Ten spin-polarized electrons in a three-dimensional parabolic dot

N = 10 spin-polarized electrons have H = Σ½(pᵢ² + rᵢ²) + ΣV(rᵢⱼ) on ℝ³, in oscillator units, with V = 4/r for each of 45 pair distances r. This is Hooke's atom with ω = 1/16 in atomic units. E is the ground-state energy.

Bounds are rounded outwards (lower ones down, upper ones up). Gaps come from the printed numbers.

Filling shells gives 1 × 1.5 + 3 × 2.5 + 6 × 3.5 = 30 for V = 0, of which 28.5 is internal. Keeping fractions x of the internal kinetic energy and y of the trap leaves 28.5√(xy).

Tangent: convexity in r² gives 1/r ≥ 3/(2 × 3.7) − r²/(2 × 3.7³). Over 45 pairs that uses 10 × 4/3.7³ = 0.78969 of the trap, so E ≥ 1.5 + 28.5√0.21031 + 270/3.7, at least 87.54.

Pairs: give them 0.5 of the kinetic energy and 0.9 of the trap, as 1p²/10 + 0.9r²/20 + 4/r each. Its levels are certified to be at least 1.8279 in odd states. So E ≥ 1.5 + 28.5√(0.5 × 0.1) + 45 × 1.8279 ≥ 90.12. Giving them everything, as Hall and Post do, yields 89.97.

Onsager: centre a countercharge 10 on the centre of mass, ρ = 0, filling a ball of radius 3.7. Its potential is at least 15(1 − ρ²/41.07)/3.7, and its self-energy is 60/3.7. Spreading each electron in a ball of radius 3.7/∛10 costs at most 0.9∛10/3.7. As field energy is positive, ΣV + 0.78969 × ½Σρᵢ² ≥ 4 × (24.324 − 5.241) up to rounding, so E ≥ 1.5 + 28.5√0.21031 + 76.332, at least 90.90.

From above, take the closed-shell determinant at internal frequency Ω. By relative quanta q, with 1/r in units of √(Ω/2π):
q | pairs | ⟨1/r⟩ | product
1 | 30 | 4/3 | 40.000
3 | 15 | 1 | 15.000
The sum is 55.000, so the energy is 1.5 + 14.25(Ω + 1/Ω) + 87.767√Ω, and Ω = 0.42 gives E ≤ 98.30.

Relative to the shift 98.30 − 30, the gaps are 16% for the tangent, 12% for pairs and 11% for Onsager, so 90.90 ≤ E ≤ 98.30.

For other N:
N | free | tangent point | tangent bound | radius | Onsager | Ω | upper
5 | 12.5 | 3.1 | 27.16 | 3.1 | 26.90 | 0.53 | 29.80
9 | 26.5 | 3.6 | 73.44 | 3.6 | 75.72 | 0.44 | 82.25
11 | 34.5 | 3.8 | 103.03 | 3.8 | 107.64 | 0.41 | 116.18
20 | 75 | 4.55 | 280.58 | 4.5 | 303.75 | 0.33 | 321.51